Bosons with frustrated hopping on the breathing pyrochlore lattice at filling 1/2

Each site of the infinite breathing pyrochlore lattice (up and down tetrahedra share corners) holds any number of bosons, n = b†b. A site has 3 up bonds and 3 down bonds.
H = Σ_up K_ij + 2 Σ_down K_ij + Σ u_i, with K_ij = b_i†b_j + h.c. and u = 3n(n − 1).
Bound e, the lowest energy per site at mean density ⟨n⟩ = 1/2.

Bounds and percentage ranges are rounded outwards (lower ends down, upper ends up). Gaps and other percentages come from the printed numbers.

Anderson's bound writes H as a sum of overlapping cluster Hamiltonians h, each at least its lowest level. A chemical potential handles the density: replacing u by v = u + 6.3n shifts e by 3.15. Each h conserves N = Σ n, so small N can be diagonalized (levels at or near the minimum are rounded down, to certified floors). For the tail of large N, h is bounded by a sum of one-site floors, since ±K_ij ≤ n_i + n_j.
An up bond has h = K₁₂ + (1/9)(v₁ + v₂). On |0, 2⟩, |1, 1⟩, |2, 0⟩ it is [31/15, √2, 0; √2, 1.4, √2; 0, √2, 31/15]. For N = 0…2 the lowest levels are 0, −0.3001, −0.294. For whole n the floor is (1/3)n² − (19/30)n ≥ 0.3n − 0.6 on each end, so h ≥ 0.3N − 1.2, which is at least −0.3 from N = 3 on.
A down bond has 2 times the h of an up bond.
So e ≥ −3.15 + 3/2 × (−0.3001) + 3/2 × (−0.6002) ≥ −4.501.

Trial states bound e from above. The best Gutzwiller product of one-site states that was found has probabilities P(0), P(1), … ≈ 0.537, 0.427, 0.035, 0.001, <0.001, … with |⟨b⟩| = 0.66; its phases are optimized over a 4-site cell. From its unrounded amplitudes, on-site energy 0.2253 and hopping −1.3127 give e ≤ −1.087. Products of clusters of 2 sites, holding 1/3 of the down bonds, give −1.164. Those of 3 sites, holding 1/6 of the up bonds and 1/2 of the down bonds, give −1.165. Those of 4 sites, holding all the down bonds, give −1.202.

In the table, a cluster's bonds first have equal weights within a class, each with its share of its ends. Then each u, n and bond gets its own weight. The chemical potential is optimized for every entry. Sectors up to the listed N are certified one by one. A 4-clique is four mutually bonded sites. Gaps from the reweighted bounds to −1.202 are relative to T = 1.33, the size of the hopping energy in the cluster product.
clusters | sites | N ≤ | states in the largest sector | e ≥ (equal) | e ≥ (reweighted) | gap | seconds
bonds | 2, 2 | 24 | 25 | −4.501 | −4.501 | 248% | 0.3
pairs of adjacent bonds of one class | 3, 3 | 5 | 21 | −4.219 | −4.218 | 227% | 0.1
triangles | 3, 3 | 10 | 66 | −2.001 | −2.001 | 60% | 0.3
4-cliques | 4, 4 | 12 | 455 | −1.501 | −1.501 | 22% | 2

For the 4-cliques, leaving the weights of n or of u unoptimized gives −1.501 or −1.501. With all weights free, also making equivalent sites agree on every P(n) up to n = 4 adds nothing visible. Thus −1.501 ≤ e ≤ −1.202, and the Gutzwiller bound is too high by 8.6% to 32% of T.

With the hopping scaled by s, using reweighted 4-cliques:
s | e ≥ | Gutzwiller e ≤ | its largest |⟨b⟩|
1/4 | −0.376 | −0.211 | 0.56
1/2 | −0.751 | −0.471 | 0.61
3/4 | −1.126 | −0.767 | 0.64
5/4 | −1.876 | −1.421 | 0.67
3/2 | −2.251 | −1.765 | 0.68
2 | −3.001 | −2.470 | 0.69
As e is concave in s, the true hopping energy at s = 1 is at least (−3.001 + 1.202)/1 = −1.799 and at most (−1.202 + 0.376)/0.75 < −1.101.